Casimir bounds for Mn₁₄ as a tetrakis hexahedron

Sites 1, 3, 5, 8, 11, 13 are Mn³⁺ (s = 2); sites 2, 4, 6, 7, 9, 10, 12, 14 are Mn⁴⁺ (s = 3/2). H = Σ J Sᵢ·Sⱼ over 36 bonds (model values, cm⁻¹):
J = 40 on the path 1–2–…–6, the path 10–11–…–14, 1–4, 1–6, 1–7, 2–13, 3–10, 3–12, 5–9, 5–10, 6–8, 7–8, 7–13, 8–9, 8–14, 9–11, 11–14
J = −10 on 2–4, 2–7, 2–12, 4–6, 4–10, 6–7, 6–9, 7–14, 9–10, 9–14, 10–12, 12–14
Bound E₀, the lowest of its 1.0×10⁹ energies, by splitting H into solvable pieces.

Bounds are rounded outwards (lower ones down, upper ones up). Gaps, the slack and its shares come from the printed numbers.

If H is a sum of pieces, E₀ is at least the sum of their lowest eigenvalues. S(A) sums the spins on the sites A, so S(A)² = Σ s(s+1) + 2Σ Sᵢ·Sⱼ. Two such spins of sizes a and b, coupled to c (written a ⊗ b → c), have S(A)·S(B) = [c(c+1) − a(a+1) − b(b+1)]/2. Images are under the 48 symmetries generated by (3 13)(4 7)(5 8)(10 14), (2 4 6 7)(3 5 8 13)(9 14 12 10) and (1 3)(6 10)(7 12)(8 11).

Minimizing each bond, E₀ ≥ −24×40×(3/2)×(2 + 1) − 12×10×(3/2)×(3/2) = −4590. That would need S₁·S(2,4,6,7) = −4×4.5 = −18, below its minimum −14.

A star is a site with some of its neighbours. A linear program shares the couplings among stars:
  40 S₁·S(2,4,6,7) ≥ −40×2×(6 + 1) = −560 [6 images]
  −10 S₂·S₄ ≥ −10×(3/2)×(3/2) = −22.5 [12 images]
So E₀ ≥ −6×560 − 12×22.5 = −3630. Triangles such as S(1,2,4)² gain nothing. Bicliques such as S(2,6)·S(1,4,7) gain nothing.

Any state's mean energy bounds E₀ from above. A collinear state with 2, 4, 6, 7, 9, 10, 12, 14 down satisfies every bond and gives −24×120 − 12×22.5 = −3150. In a coupled state Sᵢ acts as gᵢS(A) (projection theorem), with g = 1 at first. Joining A to B adds the energy K times the product S(A)·S(B), where K = Σ J gᵢgⱼ over the bonds between them:
  Align S(1,5,8,11,13) to 10: g = 1/5.
  Align S(2,4,10,12) to 6: g = 1/4, inner bonds −4×10×2.25 = −90.
  Align S(6,7,9,14) to 6: g = 1/4, inner bonds −4×10×2.25 = −90.
  S(2,4,10,12) with S₃, 6 ⊗ 2 → 4: product (20 − 42 − 6)/2 = −14, K = 4×40×(1/4) = 40, energy −560; g scales by (42 − 14)/20 = 7/5 and −2/5.
  S(1,5,8,11,13) with S(6,7,9,14), 10 ⊗ 6 → 4: product (20 − 110 − 42)/2 = −66, K = 12×40×(1/5)×(1/4) = 24, energy −1584; g scales by (110 − 66)/20 = 11/5 and −6/5.
  S(1,5…9,11,13,14) with S(2,3,4,10,12), 4 ⊗ 4 → 0: product (0 − 20 − 20)/2 = −20, K = 8×40×(7/20)×(11/25) − 4×10×(−3/10)×(7/20) = 53.48, energy −1069.6.
So E₀ ≤ −2×90 − 560 − 1584 − 1069.6 = −3393.6, with S = 0.

method | certified E₀ | relative gap to −3519.5
36 bonds | ≥ −4590.0 | 30%
+ 522 stars | ≥ −3630.0 | 3.1%
+ 24 triangles | ≥ −3630.0 | 3.1%
+ 54 bicliques | ≥ −3630.0 | 3.1%
+ mixtures of S(A)², S(B)², S(A)·S(B) on pairs, ≤ 6 connected sites, stars or bicliques (<0.1 s) | ≥ −3630.0 | 3.1%
SDP, ⟨O†O⟩ ≥ 0 for O linear in the spins (7 moments, <0.1 s) | ≥ −5003.7 | 42%
SDP, O quadratic (145 moments, 0.2 s) | ≥ −3526.3 | 0.19%
collinear | ≤ −3150.0 | 10%
coupled | ≤ −3393.6 | 3.6%
matrix-product state (80 multiplets kept, S = 0, 2 s) | ≤ −3519.5 | 0

Uncertified ⟨Sᵢ·Sⱼ⟩, averaged over images, in the matrix-product state (coupled state in brackets): −3.39 (−3.26) on 1–2, 2.18 (2.20) on 2–4. The last split's slack, −3519.5 + 3630 = 110.5, divides among its pieces by how far their means in that state (from unrounded correlations) exceed their minima:
piece | mean | minimum | share with images
40 S₁·S(2,4,6,7) | −543 | −560 | 92%
−10 S₂·S₄ | −21.79 | −22.5 | 8%